A moment hierarchy for spins 1/2 on a truncated triangular prism

All 18 sites have spin s = 1/2. H = Σ J Sᵢ·Sⱼ over 27 bonds:
J = 1 on the path 1–2–…–18, 1–14, 1–15, 2–4, 3–9, 5–7, 6–18, 8–10, 11–13, 12–17, 16–18
It has 262,144 states and 12 site symmetries. Enclose its ground-state energy E₀.

Bounds are rounded outwards (lower ones down, upper ones up). Gaps and percentages come from the printed bounds.

Luttinger–Tisza. The matrix J has det(x − J) = x³(x + 2)⁴(x − 3)(x² − x − 4)(x² − x − 3)²(x² − x − 1)². Its lowest eigenvalue is −2 (4-fold), so J + μ ⪰ 0 for μ = 2. Then H + ½Σ μSᵢ² is a sum of squares, and E₀ ≥ −½Σ μ s(s+1) = −½(18×2×0.75) ≥ −13.5000. With s² instead, unentangled states have ⟨H⟩ ≥ −4.5000.

Or split H into solvable pieces and their symmetry images, and add up the minima. S(A) sums the spins on the sites A:
  0.5 S₁·S(2,14,15) ≥ −0.5×(1/2)×(3/2 + 1) = −0.625 [6 images]
  0.5 S₃·S(2,4,9) ≥ −0.5×(1/2)×(3/2 + 1) = −0.625 [12 images]
Pairs in several pieces get their full J: 2×0.5 = 1 on 1–2, 1–14, 3–4, 3–9 (and pairs equivalent by symmetry). So E₀ ≥ −6×0.625 − 12×0.625 = −11.25. Luttinger–Tisza's optimum would make 0.5 S₃·S(2,4,9) ≈ −0.75, below its minimum.

Singlets on 1–14, 2–4, 3–9, 5–7, 6–18, 8–10, 11–13, 12–17, 15–16 give E₀ ≤ −9×0.75 = −6.75.

Matrix-product states of spin 0 keeping 10, 30 and 100 multiplets (0.9 s) certify E₀ ≤ −8.4475, −8.4556 and −8.4556. From below, minimize ⟨H⟩ over moments that obey ⟨O†O⟩ ≥ 0 for O in a growing span of operators, and two commutator conditions that any ground state meets. Quadratics are Sᵢ·Sⱼ, Sᵢ×Sⱼ and the symmetric traceless tensors SᵢᵃSⱼᵇ. Gaps are relative to the best trial energy, −8.4556:
  the identity and the 18 spins, which is Luttinger–Tisza with the best μ (18 moments, <0.1 s): E₀ ≥ −13.5000, gap 60%
  + quadratics on the 27 bonds (118 moments, <0.1 s): E₀ ≥ −8.8370, gap 4.5%
  + quadratics on 63 pairs within distance 2 (412 moments, 0.3 s): E₀ ≥ −8.7603, gap 3.6%
  + quadratics on all 153 pairs (842 moments, 2 s): E₀ ≥ −8.5702, gap 1.4%
  + ⟨[H, Sᵢ·Sⱼ×Sₖ]⟩ = 0 (842 moments, 2 s): E₀ ≥ −8.5660, gap 1.3%
  + ⟨[O†, [H, O]]⟩ ≥ 0 (842 moments, 9 s): E₀ ≥ −8.5490, gap 1.1%
  + Sᵢ(Sⱼ·Sₖ) and Sᵢ·Sⱼ×Sₖ on connected sites (1637 moments, 15 s): E₀ ≥ −8.4731, gap 0.21%
So −0.47073 ≤ E₀/18 ≤ −0.46975. Entanglement gains at least −4.5 + 8.4556 = 3.9556, and the enclosure's width, 0.0175, is 0.44% of that.

The quadratics gain 4.9298 in reaching −8.5702. That bound falls to −8.6553 (2% of the gain lost) without Sᵢ·Sⱼ, falls to −8.6322 (1% of the gain lost) without Sᵢ×Sⱼ and falls to −8.6138 (under 1% of the gain lost) without the tensors.

Uncertified mean ⟨Sᵢ·Sⱼ⟩ in the last relaxation (trial state in brackets), for 87 of the 153 pairs:
  distance 1: −0.596 (−0.602) on 3 pairs like 1–2, −0.165 (−0.159) on 12 pairs like 1–14, −0.209 (−0.210) on 6 pairs like 3–4, −0.576 (−0.579) on 6 pairs like 3–9
  distance 2: 0.100 (0.100) on 12 pairs like 1–3, 0.101 (0.100) on 12 pairs like 1–13, 0.122 (0.125) on 12 pairs like 3–5
  distance 3: −0.107 (−0.109) on 12 pairs like 1–5
  distance 4: 0.067 (0.065) on 6 pairs like 1–6
  distance 5: −0.021 (−0.023) on 6 pairs like 3–17
The pieces' gap of 33% arises as the trial state's unrounded correlations give 0.5 S₁·S(2,14,15) ≈ −0.46 against −0.625 and 0.5 S₃·S(2,4,9) ≈ −0.47 against −0.625.

With ⟨H⟩ at most the trial energy, quadratics and commutators certify that in any ground state ⟨Sᵢ·Sⱼ⟩, averaged over the 12 pairs like 1–14, is in [−0.249, −0.107], out of [−0.75, 0.25]. Likewise S(S+1) ≤ 0.9, so the total spin is 0.